Delsarte–Yudin bounds for 41 axes on ℝP² with the flat-topped repulsion exp(−(r/0.6)⁸)

N = 41 undirected axes in ℝ³ act as classical particles. Two at an angle θ have the distance r = sin θ. The energy E sums exp(−(r/0.6)⁸) over all 820 pairs, and E₀ is its minimum. Particles may coincide.

Bounds are rounded outwards (lower ones down, upper ones up). Gaps and the slack on the trial come from the printed bounds.

Write exp(−(r/0.6)⁸) as f(t), with t = cos²θ. The zonal polynomials of ℝP² are P₁ = (3t − 1)/2, P₂ = (35t² − 30t + 3)/8, P₃ = (231t³ − 315t² + 105t − 5)/16, P₄ = (6435t⁴ − 12012t³ + 6930t² − 1260t + 35)/128, P₅ = (46189t⁵ − 109395t⁴ + 90090t³ − 30030t² + 3465t − 63)/256, … By the addition theorem, each structure factor S_k = 1 + (2/41) Σ_pairs P_k(t) is a sum of squares. For h = Σ c_k P_k,
E = 840.5 c₀ − 20.5 h(1) + Σ_pairs (f − h) + 20.5 Σ_(k≥1) c_k S_k,
so E₀ ≥ 840.5 c₀ − 20.5 h(1) if h ≤ f and c₁, c₂, … ≥ 0. Numerically f = 0.181 + 0.655 P₁ + 0.465 P₂ − 0.0553 P₃ − 0.289 P₄ − 0.112 P₅ + 0.107 P₆ + … The negative P₃ term rules out h = f.

Linear programs find h, and interval arithmetic proves h ≤ f. The dual optimum (uncertified) gives a particle w partners at each contact point t, and its first negative S_k shows the least degree worth trying next. Up to degree 1 nothing beats h = 0 noticeably.
degree | t (w) with w ≥ 0.01 | f(t) | lower bound | next S_k ≤ −0.002 (k ≤ 30) | seconds
2 | 0 (16.8), 0.518 (21.9), 1 (1.3) | <10⁻¹², 0.04, 1 | 45.2 | S₃ = −7.0 | 0.02
3 | 0.037 (18), 0.481 (19.3), 1 (2.7) | <10⁻¹², 0.013, 1 | 60.76 | S₆ = −4.5 | 0.03
6 | 0 (10.4), 0.102 (7.8), 0.478 (19.1), 1 (2.8) | <10⁻¹², <10⁻¹², 0.012, 1 | 61.48 | – | 0.05

The best of 300 descents puts the particles on 11 sites, to within r = 0.02: 8 sites holding 4 and 3 sites holding 3. Between sites t runs from 0.003 to 0.544. Its S_k start 0.069, 0.043, 0.11, 10, 3.6, 0.75. Its verified energy gives 61.48 ≤ E₀ ≤ 65.65. Relative to the upper bound, the gap is 31% at degree 2, 7.4% at 3 and 6.4% at 6.

A short certificate is exactly
h = 0.09749 + 0.3851 P₁ + 0.365 P₂ + 0.1417 P₃ + 0.0107 P₆,
with h ≤ f proved on 14 subintervals. It has h(1) = 0.99999 against f(1) = 1, so E₀ ≥ 61.44. Its slack on the trial is 4.21. From unrounded values, the S_k supply 32.2% of that, including S₁ (13.0%), S₂ (7.7%), S₃ (7.6%) and S₆ (3.9%). The table shares out the rest, assigning the trial's pairs to the nearest local minimum of f − h.
t | P₁, P₂, P₃, P₆ | f | h | pairs | share of slack
0 | −0.5, 0.375, −0.313, 0.226 | <10⁻¹² | −0.00005 | 272 | 2.4%
0.102 | −0.347, 0.038, 0.167, −0.139 | <10⁻¹² | −0.00004 | 82 | 3.3%
0.478 | 0.217, −0.418, −0.097, −0.263 | 0.01203 | 0.01195 | 409 | 62.1%
1 | 1, 1, 1, 1 | 1.00000 | 0.99999 | 57 | under 0.1%

The same h gives E₀ ≥ 0.048745N² − 0.499995N for every N.
N | lower | trial's sites × occupancy | upper
39 | 54.64 | 6×4 + 5×3 | 58.98
40 | 57.99 | 7×4 + 4×3 | 62.11
41 | 61.44 | 8×4 + 3×3 | 65.65
42 | 64.98 | 2×5 + 8×4 | 70.66
43 | 68.62 | 1×5 + 8×4 + 2×3 | 73.49

Must particles come close? If all pairs have r ≥ r₀, h ≤ f is only needed there, and degree 30 gives E ≥ 61.59 for r₀ = 0.02, E ≥ 62.78 for r₀ = 0.05 and E ≥ 67.82 for r₀ = 0.1. The last exceeds the upper bound, so every ground state has a pair with r < 0.1.